Bounds on the magnetization curve of the spin-1 Heisenberg antiferromagnet on a bond-depleted square lattice, J = (1, 1/2, 2/3, 1/2)

Spins 1 sit on an infinite square lattice with 3/10 of its bonds removed. Its 2D cell has five sites (A1, A2, B, C1, C2), and B(−1,1) is B shifted by (−1,1) cells. Each cell's seven bonds form four symmetry classes:
class 1, J₁ = 1: A1–B, A2–B(−1,1) (making three-site paths)
class 2, J₂ = 1/2: A1–C1, A2–C2 (making dimers)
class 3, J₃ = 2/3: A1–A2(1,0) (making dimers)
class 4, J₄ = 1/2: A1–C2, A2–C1 (making dimers)
H = Σ J Sᵢ·Sⱼ − h Σ Sᶻᵢ counts each bond once, with ħ = 1. Bound the ground-state energy per site e at every h ≥ 0, and the field h* at which all spins become polarized.

Decimal bounds and ranges are rounded outwards (lower ends down, upper ends up). Gaps and the trial energy's size come from the rounded bounds.

Let c₁, c₂, c₃, c₄ be the mean of ⟨S·S⟩ over each class, and m that of ⟨Sᶻ⟩, which by site letter is m = (2/5)m(A) + (1/5)m(B) + (2/5)m(C). Then e = (2/5)c₁ + (1/5)c₂ + (2/15)c₃ + (1/5)c₄ − hm. A piece with total spin T has Tᶻ ≤ T, so any rising line under its levels, plotted against T, is an operator inequality in Tᶻ. Averaged over the piece's symmetry copies, it holds for these means in any state. S₁, S₂, … are a piece's spins as listed, and a sum of spins shares its letter with its quantum number.

The bond A1–B has levels −2, −1, 1 at T = 0, 1, 2, so c₁ ≥ max[−2, m(A) + m(B) − 2, 2m(A) + 2m(B) − 3].
The bond A1–C1 likewise gives c₂ ≥ max[−2, m(A) + m(C) − 2, 2m(A) + 2m(C) − 3].
The bond A1–A2(1,0) likewise gives c₃ ≥ max[−2, 2m(A) − 2, 4m(A) − 3].
The bond A1–C2 likewise gives c₄ ≥ max[−2, m(A) + m(C) − 2, 2m(A) + 2m(C) − 3].
(a) On the two-arm star {A1, C1, C2}, K = S₂+S₃ and T = S₁+K give S₁·K = (1/2)T(T+1) − (1/2)K(K+1) − 1. Its lowest level for each T is −2, −3, −1, 2 at T = 0, 1, 2, 3, and Tᶻ averages to m(A) + 2m(C). So
  c₂ + c₄ ≥ max[−3, 2m(A) + 4m(C) − 5, 3m(A) + 6m(C) − 7].
(b) On the four-arm star {A1, B, C1, C2, A2(1,0)}, K = S₂+S₃+S₄+S₅ and T = S₁+K give S₁·K = (1/2)T(T+1) − (1/2)K(K+1) − 1. Its lowest level for each T is −2, −3, −4, −5, −1, 4 at T = 0, 1, 2, 3, 4, 5, and Tᶻ averages to 2m(A) + m(B) + 2m(C). So
  c₁ + c₂ + c₃ + c₄ ≥ max[−5, 8m(A) + 4m(B) + 8m(C) − 17, 10m(A) + 5m(B) + 10m(C) − 21].
(c) On the three-arm star {A1, B, C1, C2}, K = S₂+S₃+S₄ and T = S₁+K give S₁·K = (1/2)T(T+1) − (1/2)K(K+1) − 1. Its lowest level for each T is −2, −3, −4, −1, 3 at T = 0, 1, 2, 3, 4, and Tᶻ averages to m(A) + m(B) + 2m(C). So
  c₁ + c₂ + c₄ ≥ max[−4, 3m(A) + 3m(B) + 6m(C) − 10, 4m(A) + 4m(B) + 8m(C) − 13].
(d) The two-arm star {B, A1, A2(1,−1)} has the levels of (a), and Tᶻ averages to 2m(A) + m(B). So
  2c₁ ≥ max[−3, 4m(A) + 2m(B) − 5, 6m(A) + 3m(B) − 7].

Minimizing e under these, with c₁ ≤ 1, c₂ ≤ 1, c₃ ≤ 1, c₄ ≤ 1, |m(A)| ≤ 1, |m(B)| ≤ 1 and |m(C)| ≤ 1, gives a broken line:
h | optimal c₁, c₂, c₃, c₄ | optimal m(A), m(B), m(C) | e ≥
0 to 2/3 | −3/2, −5/4, −1, −5/4 | 1/4, 1/4, 1/2 | −37/30 − (7/20)h
2/3 to 2 | −3/2, −3/8, −2, −9/8 | 0, 1/2, 7/8 | −7/6 − (9/20)h
2 to 26/9 | −3/2, 0, −2, −1 | 0, 1/2, 1 | −16/15 − (1/2)h
26/9 to 3 | −1, −1/3, −4/3, −2/3 | 1/3, 2/3, 5/6 | −7/9 − (3/5)h
3 to 62/15 | −1, 1/3, −4/3, −1/3 | 1/3, 2/3, 1 | −26/45 − (2/3)h
62/15 to 14/3 | −1/2, 1/2, −1, 0 | 1/2, 3/4, 1 | −7/30 − (3/4)h
above 14/3 | 1, 1, 1, 1 | 1, 1, 1 | 14/15 − h
As e is concave in h, and its slope is at least −1, only the corners need proof, each by a positive combination of the inequalities. For example:
  h = 0: e = (2/15)(c₁ + c₂ + c₃ + c₄) + (1/15)(c₁ + c₂ + c₄) + (1/5)c₁ ≥ −2/3 − 4/15 − 3/10 = −37/30
  h = 26/9: e = (14/45)(c₁ − m(A) − m(B)) + (2/15)(c₃ − 2m(A)) + (1/45)(c₂ + c₄ − 2m(A) − 4m(C)) + (4/45)(c₂ + c₄ − 3m(A) − 6m(C)) + (4/45)(c₁ + c₂ + c₄ − 3m(A) − 3m(B) − 6m(C)) ≥ −28/45 − 4/15 − 1/9 − 28/45 − 8/9 = −113/45
  h = 14/3: e = (8/15)(−m(C)) + (1/3)(c₁ − 2m(A) − 2m(B)) + (2/15)(c₃ − 4m(A)) + (2/15)(c₂ + c₄ − 3m(A) − 6m(C)) + (1/15)(c₁ + c₂ + c₄ − 4m(A) − 4m(B) − 8m(C)) ≥ −8/15 − 1 − 2/5 − 14/15 − 13/15 = −56/15

Trial states give upper bounds. In the cone state the spins have azimuth 0° at A1, 0° at A2, 180° at B, 180° at C1, 180° at C2, advancing by 180° and 180° per cell along the axes, and one polar angle θ. So e ≤ −(14/15) sin²θ + (14/15) cos²θ − h cos θ, which is least at cos θ = (15/56)h, up to 1.
State 1 has all spins up: c₁ = 1, c₂ = 1, c₃ = 1, c₄ = 1 and m = 1, so e ≤ 14/15 − h.

The pieces are added one at a time below. Gaps are relative to 0.933, the size of the trial energy at h = 0. The last column is what the inequalities allow once e is at most the trial energy, before that is rounded.
h | e ≥ from bonds | with (a) | with (b) | with (c) | with (d) | e ≤ | gap | m over its saturated value
0 | −1.867 | −1.667 | −1.400 | −1.334 | −1.234 | −0.933 (cone) | 32% | ≤ 0.55
1 | −2.067 | −1.867 | −1.667 | −1.667 | −1.617 | −1.067 (cone) | 59% | ≤ 0.73
2 | −2.267 | −2.067 | −2.067 | −2.067 | −2.067 | −1.469 (cone) | 64% | 0.11 to 0.85
3 | −2.867 | −2.667 | −2.667 | −2.578 | −2.578 | −2.138 (cone) | 47% | 0.30 to 0.96
4 | −3.467 | −3.267 | −3.267 | −3.245 | −3.245 | −3.066 (state 1) | 19% | 0.50 to 1.00

Above h = 14/3 the lower bound equals the polarized state's energy, so h* ≤ 14/3. The cone is lower than that state up to h = 56/15. Small tilts εu, with u = 7, 7, −6, −2, −2 on A1, A2, B, C1, C2 and reversed with each step along the first or second axis, do better. As Σ(uᵢ − uⱼ)² is 338, 162, 196 and 162 by class, they change a cell's energy by ε²/2 times hΣSᵢuᵢ² − ΣJSᵢSⱼ(uᵢ − uⱼ)² = 142h − 1892/3, which is negative for h < 946/213. So 4.441 ≤ h* ≤ 4.667.